Moment hierarchy for a Kitaev–Γ-type model on a three-coordinated hexagonal net, K = (1, 1, 1), Γ = −0.3

Spins 1/2 with Pauli matrices σ = (X, Y, Z) sit on an infinite three-coordinated hexagonal net. Its 3D cell has twelve sites (A1 to A12), and A10(0,0,−1) is A10 shifted by (0,0,−1) cells. Each cell's 18 bonds form three symmetry classes:
class 1, K₁ = 1: x-bonds A1–A2, A3–A6, A4–A10(0,0,−1), A5–A8, A7–A12, A9–A11 (making dimers)
class 2, K₂ = 1: y-bonds A1–A6(0,0,1), A2–A3, A4–A7, A5–A11(0,−1,0), A8–A9(0,−1,1), A10–A12 (making dimers)
class 3, K₃ = 1: z-bonds A1–A5, A2–A4, A3–A9, A6–A12(−1,0,−1), A7–A11(1,0,0), A8–A10 (making dimers)
H = Σ K σᵞᵢσᵞⱼ + Γ Σ (σᵅᵢσᵝⱼ + σᵝᵢσᵅⱼ) counts each bond once, with Γ = −0.3. Here γ is the bond's own axis, and α and β are the other two. Bound the ground-state energy per site, e.

Bounds and proved ranges are rounded outwards (lower ends down, upper ends up). Gaps and percentages come from the printed numbers.

Let k₁, k₂, k₃ be the means of ⟨σᵞσᵞ⟩ over each class and g₁, g₂, g₃ those of ⟨σᵅσᵝ + σᵝσᵅ⟩ over each class. Then e = 0.5 k₁ + 0.5 k₂ + 0.5 k₃ − 0.15 g₁ − 0.15 g₂ − 0.15 g₃. One bond is diagonal in Bell states, with levels −1, −1, 1.6, 0.4. Term by term, e ≥ −(3/2) × 1 = −1.5000.

Any state bounds e from above. These repeat a unit along the given cell vectors, perhaps with commuting or disjoint gates on top, so that interval arithmetic can evaluate them on the infinite lattice.
optimized unit | repeated by | e ≤
24 unentangled spins | (1,2,0) (1,0,0) (0,0,1) | −0.7606
24 spins with 36 commuting gates exp(−iθSᶻSᶻ), one a bond, in local axes | (1,2,0) (1,0,0) (0,0,1) | −0.8420
one 16-site and one 8-site cluster | (1,2,0) (1,0,0) (0,0,1) | −0.8345
one 16-site and one 8-site cluster joined by four 4-site, two 3-site and one 2-site gate | (1,2,0) (1,0,0) (0,0,1) | −0.8538

The matrix ⟨P†Q⟩ over any list of operators is positive semidefinite in every state. A ground state averaged over symmetries keeps its energy, so entries can be equated under translations and 12 point operations, and many vanish or coincide by spin symmetries and time reversal. Optimizing over the remaining entries, or moments, is a semidefinite program, whose dual certificate is verified in interval arithmetic. The list is centred on A1, with 1 included, and reach is the sum of an operator's sites' distances from the centre, in bonds. For example, with A1, A2, A6(0,0,1), A5 as sites 0 to 3, the matrix's real part includes
P \ Q | X₀ | X₁ | Y₃ | iZ₀Y₂ | iZ₀Z₁
X₀ | 1 | k₁ | (1/2)g₃ | k₂ | (1/2)g₁
X₁ | k₁ | 1 | ⟨X₁Y₃⟩ | 0 | (1/2)g₁
Y₃ | (1/2)g₃ | ⟨X₁Y₃⟩ | 1 | 0 | 0
iZ₀Y₂ | k₂ | 0 | 0 | 1 | ⟨Z₁Y₂⟩
iZ₀Z₁ | (1/2)g₁ | (1/2)g₁ | 0 | ⟨Z₁Y₂⟩ | 1

rung | operators added (how many) | moments | e ≥ | relative gap to −0.8538 | seconds
1 | X, Y, Z to reach 1 (12); H's own bond strings to reach 1 (9) | 45 | −1.0255 | 20% | <0.1
2 | X, Y, Z to reach 2 (30) | 198 | −1.0255 | 20% | <0.1
3 | other Pauli strings on bonds to reach 1 (18) | 198 | −0.9672 | 13% | <0.1
4 | products of spins two steps apart to reach 2 (81) | 1278 | −0.9487 | 11% | 1
5 | three-spin products to reach 2 (81) | 1278 | −0.9468 | 11% | 2
6 | H's own bond strings to reach 3 (27) | 2196 | −0.9426 | 10% | 5
Three-spin products live on connected triples.

Starting from rung 5's −0.9468, each group of operators is either dropped or extended by one shell:
operators | e ≥ if dropped | next reach (how many) | moments | e ≥ if extended
X, Y, Z | −0.9470 | not run | – | –
H's own bond strings | −0.9468 | 3 (27) | 2196 | −0.9426
other Pauli strings on bonds | −0.9468 | not run | – | –
products of spins two steps apart | −0.9632 | not run | – | –
three-spin products | −0.9487 | not run | – | –
Dropping products of spins two steps apart costs most, 0.0164 or 18% of that rung's gap. Adding other Pauli strings on bonds gained 0.0583 at first, but none of that is lost by dropping them now.

Rung 6 raises the −1.5000 found by hand to −0.9426, with a separate certificate that isn't printed. So −0.9426 ≤ e ≤ −0.8538, which is 0.0932 to 0.1820 below the unentangled state's −0.7606. Diagonalizing 12 sites with periods (1,0,0) (0,1,0) (0,0,1) gives an uncertified −0.8572. Minimizing and maximizing a mean under rung 5 and e ≤ −0.8538 bounds it too.
symmetry-averaged mean | rung 6, uncertified | best trial state | proved range
k₁ | −0.530 | −0.470 | −0.854 to −0.053
k₂ | −0.530 | −0.464 | −0.852 to −0.054
k₃ | −0.531 | −0.432 | not run
g₁ | 0.327 | 0.337 | not run
g₂ | 0.327 | 0.341 | not run
g₃ | 0.325 | 0.459 | −0.311 to 0.893

At other values of Γ, rung 5 and a state with commuting gates, its repeating unit and angles chosen afresh for each row, give these bounds, beside some of the rung's uncertified means:
Γ | e ≥ | e ≤ | relative gap | g₁ | g₂ | g₃
−0.9 | −1.3641 | −1.3115 | 4.0% | 0.57 | 0.58 | 0.58
−0.7 | −1.2023 | −1.1381 | 5.6% | 0.50 | 0.51 | 0.50
−0.5 | −1.0614 | −0.9796 | 8.4% | 0.43 | 0.43 | 0.43
−0.1 | −0.8763 | −0.7524 | 16% | 0.13 | 0.13 | 0.13
0.1 | −0.8763 | −0.7539 | 16% | −0.13 | −0.13 | −0.13
0.5 | −1.0639 | −1.0305 | 3.2% | −0.45 | −0.45 | −0.45